Ten strictly correlated electrons in a dome-shaped cloud with a Gaussian core

In continuous three-dimensional space, ten electrons have a density ρ that is the sum of a part ∝ exp(−r²), holding 6, and a part ∝ (1 − r²/36) for r < 6, holding 4. Pairs at distance d repel with w = 1/d. V is the least mean repulsion of any plan, a joint distribution of the 10 positions with density ρ.

Bounds on V and on integrals are rounded outwards (lower ones down, upper ones up), and percentages come from the printed numbers unless stated otherwise. The tangent's constant term is rounded down.

For a closed-form bound, project each position stereographically to a unit vector X in four dimensions, with r = 1.4 on the equator. Then 1/d = cc′/|X − X′| for c² = 2.8/(1.96 + r²). By its tangent in |X − X′|² near 1.5², 1/|X − X′| is at least 0.7037 + 0.2963 X·X′. The pair sums are squares of Σc and ΣcX less self-terms, and a mean square is at least the squared mean. With ∫ρc ≥ 7.417, ∫ρc² ≤ 6.270 and |∫ρcX| ≥ 0.61, this gives V ≥ ½[0.7037(7.417² − 6.270) + 0.2963(0.61² − 6.270)] ≥ 16.2.

Upper bounds. The mean number N(r) within r is 1, 2, … at r = 0.655, 0.879, 1.08, 1.28, 1.54, 1.95, 2.94, 3.86, 4.67. Cut ρ into 2000 thin shells of equal weight, deal them into 200 equally likely configurations, optimize each one's angles and rotate it at random. Placing electrons at N(r) = t, 1 + t, 2 + t, … for 0 < t < 1 gives V ≤ 16.9575, the zigzag t, 2 − t, 2 + t, 4 − t, 4 + t, … gives 16.8893, and annealing the deal gives 16.8804 (4 s).

Lower bounds. Suppose w ≥ g = u(r) + u(r′) + Σ_{l≤L} K_l(r, r′) P_l(cos θ) at all radii and mutual angles θ, where each kernel K_l is positive semidefinite. Summed over all pairs and self-pairs, its term is a sum of squared multipole moments, which average at least those of ρ (zero for l > 0). So V ≥ 9∫ρu + ½∬ρρK₀ − ½Σ∫ρK_l(r, r). A semidefinite program finds g in 18 radial splines, and interval arithmetic checks it everywhere, lowering it slightly where needed. Gaps to the best plan are relative to its repulsion:
L | unknowns | V ≥ | gap | time | g at r = r′ = 1.5
0 | 171 | 13.3593 | 21% | 3 s | 0.333
1 | 342 | 16.5051 | 2.2% | 4 s | 0.466 + 0.176 cos θ
2 | 513 | 16.8366 | 0.26% | 5 s | 0.504 + 0.234 cos θ + 0.064 P₂
3 | 684 | 16.8604 | 0.12% | 5 s | 0.515 + 0.255 cos θ + 0.088 P₂ + 0.016 P₃
4 | 855 | 16.8606 | 0.12% | 6 s | 0.515 + 0.254 cos θ + 0.088 P₂ + 0.016 P₃
Terms of g under 0.0005 in size are left out.

So 16.8606 ≤ V ≤ 16.8804. What follows is uncertified. In the best plan, multipole fluctuations account for 2% of the unrounded gap (l = 0), 15% (l = 1), 20% (l = 2) and 14% (l = 3). The rest is any other l, w − g on the plan's pairs, and discretization.

The bound's derivative approximates the Kantorovich potential v = δV/δρ; a trap −v would balance the repulsion. The last three columns are averages over the best plan, for an electron at r and for the count within r:
r | N(r) | ρ | v − v(5.5) | r² × outward force | distance to nearest neighbour | count's variance
0.36 | 0.20 | 0.96 | 4.27 | 0.14 | 1.2 | 0.16
0.54 | 0.61 | 0.82 | 4.05 | 0.41 | 1.2 | 0.24
0.79 | 1.57 | 0.59 | 3.66 | 1.03 | 1.2 | 0.36
0.99 | 2.56 | 0.42 | 3.32 | 1.64 | 1.2 | 0.43
1.2 | 3.62 | 0.27 | 2.98 | 2.31 | 1.4 | 0.30
1.4 | 4.50 | 0.16 | 2.67 | 2.91 | 1.5 | 0.25
1.7 | 5.48 | 0.070 | 2.25 | 3.71 | 1.5 | 0.44
2.3 | 6.43 | 0.015 | 1.59 | 4.93 | 2.0 | 0.34
3.4 | 7.47 | 0.0075 | 0.796 | 6.42 | 2.8 | 0.25
4.2 | 8.42 | 0.0056 | 0.420 | 7.16 | 3.3 | 0.38
5 | 9.38 | 0.0034 | 0.141 | 7.67 | 4.0 | 0.26
5.5 | 9.82 | 0.0018 | 0 | 7.88 | 4.4 | 0.15

How closely the rounded series for g follow w at r = r′ = 1.5 (rounded and not yet lowered, they can slightly exceed it):
θ | w | L = 1 | L = 2 | L = 4
15° | 2.554 | 0.636 | 0.788 | 0.852
30° | 1.288 | 0.618 | 0.747 | 0.795
45° | 0.871 | 0.590 | 0.685 | 0.714
60° | 0.667 | 0.554 | 0.613 | 0.624
75° | 0.548 | 0.512 | 0.539 | 0.540
90° | 0.471 | 0.466 | 0.472 | 0.471
105° | 0.420 | 0.420 | 0.418 | 0.420
120° | 0.385 | 0.378 | 0.379 | 0.384
150° | 0.345 | 0.314 | 0.341 | 0.345
180° | 0.333 | 0.290 | 0.334 | 0.333

Each program's dual is a relaxed pair distribution. In any plan 10 + 2⟨Σ_{i<j} P_l(cos θ)⟩ is a mean square, but these distributions need to keep it nonnegative only for l ≤ L:
l | L = 1 | L = 2 | L = 4 | plan
1 | 0.1 | 0.1 | 0.1 | 0.2
2 | −29 | 1.5 | 1.1 | 1.0
3 | 21 | −16 | 4 | 5
4 | 35 | 39 | 27 | 33
5 | −2.2 | −4 | 6 | 2.7
6 | −4 | 25 | 15 | 10

Some of the plan's configurations, as radii and angles from the outermost, with their repulsion before rounding:
4.6 at 0°, 4.5 at 117°, 4.0 at 105°, 1.7 at 75°, 1.7 at 73°, 1.7 at 156°, 1.1 at 24°, 1.1 at 107°, 0.97 at 109°, 0.29 at 95°: repulsion 17.0
5.1 at 0°, 4.1 at 120°, 3.5 at 103°, 2.0 at 80°, 2.0 at 76°, 1.5 at 161°, 1.2 at 20°, 0.91 at 103°, 0.84 at 105°, 0.42 at 79°: repulsion 16.9
5.4 at 0°, 3.9 at 117°, 3.4 at 111°, 2.6 at 93°, 1.7 at 58°, 1.3 at 37°, 1.3 at 145°, 0.94 at 125°, 0.75 at 90°, 0.50 at 67°: repulsion 16.9
4.9 at 0°, 4.1 at 115°, 3.2 at 103°, 3.0 at 98°, 1.5 at 54°, 1.4 at 143°, 1.3 at 40°, 1.0 at 131°, 0.66 at 87°, 0.57 at 80°: repulsion 16.9
4.8 at 0°, 4.2 at 115°, 3.2 at 101°, 3.0 at 99°, 1.4 at 51°, 1.4 at 139°, 1.3 at 44°, 1.1 at 134°, 0.63 at 85°, 0.59 at 84°: repulsion 16.9